The spectral gap from a supersymmetric partner

(a) On the line let W = 3x³ − x²/4 and H₋ = −d²/dx² + W² − W′. Its gap Δ is the slowest relaxation rate of the diffusion dX = −2W(X)dt + √2·dB. Bound Δ.
(b) As in (a), with W = 3x³ − 3x²/2.
(c) As in (a), with W = 3x³ − 2x².

Bounds are rounded outwards (lower ones down, upper ones up). Percentages come from the rounded numbers as printed.

(a) With Q = d/dx + W, H₋ = Q†Q annihilates the normalizable exp(−∫W). QQ† has the same spectrum without that zero, so Δ is the lowest level of H = QQ† = −d²/dx² + V, with V = W² + W′. Here V = 9x⁶ − 3x⁵/2 + x⁴/16 + 9x² − x/2.

The Bakry–Émery bound Δ ≥ inf 2W′ says nothing, as 2W′ = 18x² − x gets down to about −0.014.

For real w(x), integrating ‖ψ′ + wψ‖² by parts gives H = A†A + U, with A = d/dx + w and U = V + w′ − w². As A†A ≥ 0, Δ ≥ inf U, and a number lies under U if the difference can be written with no negative term.

With w = ax, U = 9x⁶ − 3x⁵/2 + x⁴/16 + (9 − a²)x² − x/2 + a, and inf U is largest near a = 2.99. For w = 14x/5,
  w′ = 14/5 and w² = 196x²/25
  U = 9x⁶ − 3x⁵/2 + x⁴/16 + 29x²/25 − x/2 + 14/5
  U − 137/50 = 9x⁴(x − 1/12)² + (25/24)(x − 6/25)² + 71x²/600 ≥ 0
so Δ ≥ 137/50 = 2.74.

With w = bx³ + ax, U = (9 − b²)x⁶ − 3x⁵/2 + (1/16 − 2ab)x⁴ + (−a² + 3b + 9)x² − x/2 + a, and inf U is largest near a = 3.11 and b = 1.02. For w = x³ + 25x/8,
  w′ = 3x² + 25/8 and w² = x⁶ + 25x⁴/4 + 625x²/64
  U = 8x⁶ − 3x⁵/2 − 99x⁴/16 + 143x²/64 − x/2 + 25/8
  U − 49/16 = (x − 2/3)²[(x − 1/12)²[8(x + 21/32)² + 695/1152] + (1/8)(x − 2/3)² + 1255/96768] + (361/32256)(x − 226/171)² ≥ 0
so Δ ≥ 49/16 > 3.06.

No orthogonality is needed for an upper bound on the partner. Take ψ = φ = e^(−15x²/8), so that ψ′/φ = −15x/4. Averaging over the normalized φ², x is Gaussian with mean 0 and variance 2/15, so ⟨x⟩ = 0, ⟨x²⟩ = 2/15, ⟨x⁴⟩ = 4/75, ⟨x⁵⟩ = 0 and ⟨x⁶⟩ = 8/225. Then
  kinetic = ⟨225x²/16⟩ = 15/8
  potential = ⟨9x⁶ − 3x⁵/2 + x⁴/16 + 9x² − x/2⟩ = 8/25 + 1/300 + 6/5 = 457/300
and Δ ≤ 15/8 + 457/300 = 2039/600 < 3.40.

So 3.06 ≤ Δ ≤ 3.40, a gap of 10% of Δ itself. Numerically (uncertified) Δ ≈ 3.343. On the same scale the lower bounds 2.74 and 3.06 miss it by 18% and 8.5%, and the upper by 1.7%.

(b) Here V = 9x⁶ − 9x⁵ + 9x⁴/4 + 9x² − 3x.

The Bakry–Émery bound Δ ≥ inf 2W′ says nothing, as 2W′ = 18x² − 6x gets down to about −0.50.

With w = ax, U = 9x⁶ − 9x⁵ + 9x⁴/4 + (9 − a²)x² − 3x + a, and inf U is largest near a = 2.39. For w = 2x,
  w′ = 2 and w² = 4x²
  U = 9x⁶ − 9x⁵ + 9x⁴/4 + 5x² − 3x + 2
  U − 31/20 = 9x⁶ − 9x⁵ + 9x⁴/4 + 5x² − 3x + 9/20 = 9x⁴(x − 1/2)² + 5(x − 3/10)² ≥ 0
so Δ ≥ 31/20 = 1.55.

With w = bx + a, U = 9x⁶ − 9x⁵ + 9x⁴/4 + (9 − b²)x² − (2ab + 3)x + b − a², and inf U is largest near a = −0.510 and b = 3.05. For w = 3x − 1/2,
  w′ = 3 and w² = 9x² − 3x + 1/4
  U = 9x⁶ − 9x⁵ + 9x⁴/4 + 11/4
  U − 11/4 = 9x⁶ − 9x⁵ + 9x⁴/4 = 9x⁴(x − 1/2)² ≥ 0
so Δ ≥ 11/4 = 2.75.

Take ψ = φ = e^(−2(x − 1/6)²), so that ψ′/φ = 2/3 − 4x. Averaging over the normalized φ², x is Gaussian with mean 1/6 and variance 1/8, so ⟨x⟩ = 1/6, ⟨x²⟩ = 11/72, ⟨x⁴⟩ = 355/5184, ⟨x⁵⟩ = 1399/31104 and ⟨x⁶⟩ = 18773/373248. Then
  kinetic = ⟨16x² − 16x/3 + 4/9⟩ = 22/9 − 8/9 + 4/9 = 2
  potential = ⟨9x⁶ − 9x⁵ + 9x⁴/4 + 9x² − 3x⟩ = 18773/41472 − 1399/3456 + 355/2304 + 11/8 − 1/2 = 44663/41472
and Δ ≤ 2 + 44663/41472 < 3.08.

So 2.75 ≤ Δ ≤ 3.08, a gap of 11% of Δ itself. Numerically (uncertified) Δ ≈ 3.037. On the same scale the lower bounds 1.55 and 2.75 miss it by 49% and 9.5%, and the upper by 1.4%.

(c) Here V = 9x⁶ − 12x⁵ + 4x⁴ + 9x² − 4x.

The Bakry–Émery bound Δ ≥ inf 2W′ says nothing, as 2W′ = 18x² − 8x gets down to about −0.89.

With w = ax, U = 9x⁶ − 12x⁵ + 4x⁴ + (9 − a²)x² − 4x + a, and inf U is largest near a = 2.19. For w = 2x,
  w′ = 2 and w² = 4x²
  U = 9x⁶ − 12x⁵ + 4x⁴ + 5x² − 4x + 2
  U − 6/5 = 9x⁶ − 12x⁵ + 4x⁴ + 5x² − 4x + 4/5 = 9x⁴(x − 2/3)² + 5(x − 2/5)² ≥ 0
so Δ ≥ 6/5 = 1.2.

With w = bx + a, U = 9x⁶ − 12x⁵ + 4x⁴ + (9 − b²)x² − (2ab + 4)x + b − a², and inf U is largest near a = −0.671 and b = 3.01. For w = 3x − 2/3,
  w′ = 3 and w² = 9x² − 4x + 4/9
  U = 9x⁶ − 12x⁵ + 4x⁴ + 23/9
  U − 23/9 = 9x⁶ − 12x⁵ + 4x⁴ = 9x⁴(x − 2/3)² ≥ 0
so Δ ≥ 23/9 > 2.55.

Take ψ = φ = e^(−2(x − 1/4)²), so that ψ′/φ = 1 − 4x. Averaging over the normalized φ², x is Gaussian with mean 1/4 and variance 1/8, so ⟨x⟩ = 1/4, ⟨x²⟩ = 3/16, ⟨x⁴⟩ = 25/256, ⟨x⁵⟩ = 81/1024 and ⟨x⁶⟩ = 331/4096. Then
  kinetic = ⟨16x² − 8x + 1⟩ = 3 − 2 + 1 = 2
  potential = ⟨9x⁶ − 12x⁵ + 4x⁴ + 9x² − 4x⟩ = 2979/4096 − 243/256 + 25/64 + 27/16 − 1 = 3507/4096
and Δ ≤ 2 + 3507/4096 = 11699/4096 < 2.86.

So 2.55 ≤ Δ ≤ 2.86, a gap of 11% of Δ itself. Numerically (uncertified) Δ ≈ 2.804. On the same scale the lower bounds 1.20 and 2.55 miss it by 57% and 9.1%, and the upper by 2.0%.